Two electrons in an oblate quantum dot

Two electrons in a trap with frequencies 1, 1 and 1.5 have the relative Hamiltonian H = p² + ¼[x² + y² + 2.25z²] + λ/r on ℝ³, in oscillator units, with λ = 6. E₁ ≤ E₂ ≤ … are its triplet levels that are even in z, with angular momentum 1 about that axis.

Bounds, including ρ, are rounded outwards (lower ones down, upper ones up). Gaps come from the printed numbers.

At λ = 0, the levels 1.5(i + ½) + (j + 1), with i even and j = 1, 3, …, begin with 2.75 at (0, 1), 4.75 at (0, 3), 5.75 at (2, 1), 6.75 at (0, 5), 7.75 at (2, 3) and 8.75 at (0, 7). The tangent 6/r ≥ 9/2.69 − 3r²/2.69³ takes 0.6165 off each squared trap frequency, leaving modes 1.2781 and 0.6193. So E₁ ≥ 5.223 from 3.3457 + 0.5 × 1.2781 + 2 × 0.6193 and E₂ ≥ 6.461 from 3.3457 + 0.5 × 1.2781 + 4 × 0.6193.

Trial functions are rᵏ Y(l, m = 1) exp(−0.3r²), with θ the angle from the z axis and |l| ≤ k ≤ D. H sends rᵏ to [l(l + 1) − k(k + 1)]rᵏ⁻² + λrᵏ⁻¹ + (1.2k + 1.8)rᵏ + (−0.11 + 0.3125 cos²θ)rᵏ⁺², and between l = 1, 3 and 5, cos²θ has diagonal 1/5, 7/15, 19/39 and couplings √(8/175) and √(40/693).

Levels rise with λ, and if Eₙ₊₁ ≥ ρ, a state with mean η < ρ and variance σ² proves Eₙ ≥ η − σ²/(ρ − η). So start from E₆ ≥ 8.75, and raise λ while the Ritz value of E₅ (D = 28) stays under that.
λ | Ritz values just below η | η − σ²/(ρ − η) | from here on
2.6 | 4.08, 5.92, 6.81, 7.81 | 8.6777 − (6.5×10⁻¹⁷)/(8.75 − 8.6777) | E₅ ≥ 8.677
4.7 | 5.02, 6.78, 7.62 | 8.6206 − (5.6×10⁻¹⁷)/(8.677 − 8.6206) | E₄ ≥ 8.62

At λ = 6, take ρ = 8.62. On the lowest three Ritz vectors, each negative eigenvalue μ of H − ρ against (H − ρ)² gives one of Lehmann's lower bounds ρ + 1/μ, from E₃ down. E₁'s gap is relative to its Coulomb shift 2.81.
D | functions | E₃ | E₂ | E₁ | σ² for E₁ | gap | time
4 | 6 | [6.96, 8.30] | [6.74, 7.48] | [5.550, 5.572] | 0.045 | 0.78% | 8 ms
6 | 12 | [7.99, 8.12] | [7.247, 7.305] | [5.56174, 5.56255] | 0.0023 | 0.029% | 10 ms
8 | 20 | [8.0976, 8.1062] | [7.2879, 7.2916] | [5.562178, 5.562207] | 8.5×10⁻⁵ | 0.0010% | 10 ms
12 | 42 | [8.105486, 8.105499] | [7.2909324, 7.2909382] | [5.562196621, 5.562196642] | 6.1×10⁻⁸ | 7.5×10⁻⁷% | 30 ms
For E₁ alone, ρ = 6.461 would have served too. E₁'s trial state has weights 0.9447, 0.0535, 0.0018 in l = 1, 3, 5, and under 0.0001 in each other l.